Ground-state bootstrap of a soft mode with three components

On the whole of ℝ³, with ħ = 1, H = ½(p_x² + p_y² + p_z²) + V and
  V = −0.25(x² + y² + z²) + 0.1(x² + y² + z²)² + 2(x²y² + x²z² + y²z²) + (x + y + z).
Bound the ground energy E₀ on both sides.

Bounds, including derived ones, are rounded outwards (lower ones down, upper ones up). Widths and growth factors come from the printed numbers, and keep two significant digits.

Expanded, V = 0.1x⁴ + 2.2x²y² + 2.2x²z² + 0.1y⁴ + 2.2y²z² + 0.1z⁴ − 0.25x² − 0.25y² − 0.25z² + x + y + z. The ground state is invariant under (y, z) → (z, y) and (x, y) → (y, x). The partial derivatives of V are
  V_x = 0.4x³ + 4.4xy² + 4.4xz² − 0.5x + 1
  V_y = 4.4x²y + 0.4y³ + 4.4yz² − 0.5y + 1
  V_z = 4.4x²z + 4.4y²z + 0.4z³ − 0.5z + 1
Stationarity, ⟨[H, O]⟩ = 0, gives
  O = xp_x: ⟨p_x²⟩ = 0.4⟨x⁴⟩ + 4.4⟨x²y²⟩ + 4.4⟨x²z²⟩ − 0.5⟨x²⟩ + ⟨x⟩
  O = p_x: 0.4⟨x³⟩ + 4.4⟨xy²⟩ + 4.4⟨xz²⟩ − 0.5⟨x⟩ + 1 = 0
So E₀ = ⟨ε⟩, with ε = 0.3x⁴ + 6.6x²y² + 6.6x²z² + 0.3y⁴ + 6.6y²z² + 0.3z⁴ − 0.5x² − 0.5y² − 0.5z² + 1.5x + 1.5y + 1.5z.

Every state has ⟨O†O⟩ ≥ 0, and the ground state also has ⟨O†[H, O]⟩ ≥ 0, as O cannot lower its energy. For O = ∂_x + W, with a polynomial W, these are ⟨P⟩ ≥ 0 and ⟨N⟩ ≥ 0, where
  P = xV_x + W² − W_x, N = ½V_xx − 2WV_x + 0.5|∇W|², and likewise in the other variables.

From below:
  O = ∂_x + 0.2 + 0.4x − 0.1y − 0.1z − 0.1x² − 0.9xy − 0.9xz − 0.1y² + 0.1yz − 0.1z²: P₁ = 0.41x⁴ + 0.18x³y + 0.18x³z + 5.23x²y² + 1.6x²yz + 5.23x²z² + 0.18xy³ + 0.18xz³ + 0.01y⁴ − 0.02y³z + 0.03y²z² − 0.02yz³ + 0.01z⁴ − 0.08x³ − 0.7x²y − 0.7x²z + 0.1xy² + 0.44xyz + 0.1xz² + 0.02y³ + 0.02z³ − 0.38x² − 0.44xy − 0.44xz − 0.03y² + 0.06yz − 0.03z² + 1.36x + 0.86y + 0.86z − 0.36
  O = ∂_y + 0.2 − 0.1x + 0.4y − 0.1z − 0.1x² − 0.9xy + 0.1xz − 0.1y² − 0.9yz − 0.1z²: P₂ = 0.01x⁴ + 0.18x³y − 0.02x³z + 5.23x²y² + 0.03x²z² + 0.18xy³ + 1.6xy²z − 0.02xz³ + 0.41y⁴ + 0.18y³z + 5.23y²z² + 0.18yz³ + 0.01z⁴ + 0.02x³ + 0.1x²y − 0.7xy² + 0.44xyz − 0.08y³ − 0.7y²z + 0.1yz² + 0.02z³ − 0.03x² − 0.44xy + 0.06xz − 0.38y² − 0.44yz − 0.03z² + 0.86x + 1.36y + 0.86z − 0.36
  O = ∂_z + 0.2 − 0.1x − 0.1y + 0.4z − 0.1x² + 0.1xy − 0.9xz − 0.1y² − 0.9yz − 0.1z²: P₃ = 0.01x⁴ − 0.02x³y + 0.18x³z + 0.03x²y² + 5.23x²z² − 0.02xy³ + 1.6xyz² + 0.18xz³ + 0.01y⁴ + 0.18y³z + 5.23y²z² + 0.18yz³ + 0.41z⁴ + 0.02x³ + 0.1x²z + 0.44xyz − 0.7xz² + 0.02y³ + 0.1y²z − 0.7yz² − 0.08z³ − 0.03x² + 0.06xy − 0.44xz − 0.03y² − 0.44yz − 0.38z² + 0.86x + 0.86y + 1.36z − 0.36
  ε − 0.5P₁ − 0.5P₂ − 0.5P₃ = 0.085x⁴ − 0.17x³y − 0.17x³z + 1.355x²y² − 0.8x²yz + 1.355x²z² − 0.17xy³ − 0.8xy²z − 0.8xyz² − 0.17xz³ + 0.085y⁴ − 0.17y³z + 1.355y²z² − 0.17yz³ + 0.085z⁴ + 0.02x³ + 0.3x²y + 0.3x²z + 0.3xy² − 0.66xyz + 0.3xz² + 0.02y³ + 0.3y²z + 0.3yz² + 0.02z³ − 0.28x² + 0.41xy + 0.41xz − 0.28y² + 0.41yz − 0.28z² − 0.04x − 0.04y − 0.04z + 0.54
This is 0.14 plus a sum of squares, whose exact Gram matrix has size 10.
Hence E₀ ≥ 0.14.

From above:
  O = ∂_x + 3.2x: N₄ = −2.56x⁴ − 28.16x²y² − 28.16x²z² + 3.8x² + 2.2y² + 2.2z² − 6.4x + 4.87
  O = ∂_y + 3.2y: N₅ = −28.16x²y² − 2.56y⁴ − 28.16y²z² + 2.2x² + 3.8y² + 2.2z² − 6.4y + 4.87
  O = ∂_z + 3.2z: N₆ = −28.16x²z² − 28.16y²z² − 2.56z⁴ + 2.2x² + 2.2y² + 3.8z² − 6.4z + 4.87
  −ε − 0.2N₄ − 0.2N₅ − 0.2N₆ + 0.3V_x + 0.3V_y + 0.3V_z = 0.212x⁴ + 4.664x²y² + 4.664x²z² + 0.212y⁴ + 4.664y²z² + 0.212z⁴ + 0.12x³ + 1.32x²y + 1.32x²z + 1.32xy² + 1.32xz² + 0.12y³ + 1.32y²z + 1.32yz² + 0.12z³ − 1.14x² − 1.14y² − 1.14z² − 0.37x − 0.37y − 0.37z − 2.022
This is −4.3 plus a sum of squares, whose exact Gram matrix has size 10.
Hence E₀ ≤ 4.3.

Give weight 1 to x, y and z and weight 2 to each momentum. Both conditions, for all O up to a total weight, and stationarity, for products of two such O, form a semidefinite program in the moments. Its least and greatest ⟨H⟩ bound E₀, and its duals are checked exactly. The width between the bounds is relative to the zero-point energy, E₀ − min V ≈ 2.71.

constraints | free moments | lower | upper | width | seconds
⟨V⟩ with position moments only | 10 | −1.6778 | none | — | 0.03
weight 2, without ⟨O†[H, O]⟩ ≥ 0 | 9 | 0.21 | none | — | 0.04
weight 2 (13 operators) | 13 | 0.21 | 3.68 | 1.3 | 0.07
weight 3 (32 operators) | 34 | 1.007 | 1.22 | 0.079 | 0.3
weight 4 (71 operators) | 62 | 1.02912 | 1.0348 | 0.0021 | 2
weight 5 (140 operators) | 118 | 1.0294573 | 1.029493 | 1.3×10⁻⁵ | 24

Trial states give E₀ ≤ 1.181 (Hartree product) and E₀ ≤ 1.0294607 (24 oscillator states a variable). The bootstrap's upper bound passes the first at weight 4.

With constraints left out at weight 4, each bound's distance from the opposite end of the best interval, [1.0294573, 1.0294607], grows by the factor in brackets:

restriction | lower | upper
momenta appear in no product | 0.992 (×110) | 3.20 (×410)
no product of two momenta | 1.0277 (×5.2) | 1.0374 (×1.5)
no O above weight 2 mixes variables | 0.46 (×1700) | 3.29 (×420)
⟨O†O⟩ only without momenta | 0.49 (×1600) | 1.54 (×96)
⟨O†O⟩ only to weight 3 | 1.017 (×37) | 1.121 (×17)

The same constraints bound other means. The further columns are uncertified.

mean of | certified at weight 4 | a loose optimum at weight 2, without ⟨O†[H, O]⟩ ≥ 0 | Hartree product state
x | [−0.3627, −0.3610] | −0.17 | −0.31
x² | [0.4420, 0.4453] | 0.69 | 0.38
xy | [0.0946, 0.0959] | −0.0024 | 0.099
x⁴ | [0.5949, 0.6047] | 1.41 | 0.40
p_x² | [0.8926, 0.8963] | 0.38 | 0.90

O = y − z + 0.12xy − 0.12xz − 0.19y² + 0.19z² − 0.13x²y + 0.13x²z − 0.02xy² + 0.02xz² has zero mean, ⟨O[H, O]⟩ ≤ 1.1586 and ⟨O²⟩ ≥ 0.8388, so E₁ − E₀ ≤ 1.382 (diagonalization gives 1.356). The variance of x is at least 0.31, so the dipole sum rule makes its polarizability at least 4 × 0.31² ≥ 0.384. The harmonic approximation min V + ½Σω, with min V ≈ −1.678 and ω ≈ 1.53, 3.31, 3.39, gives 2.437, which is provably too high.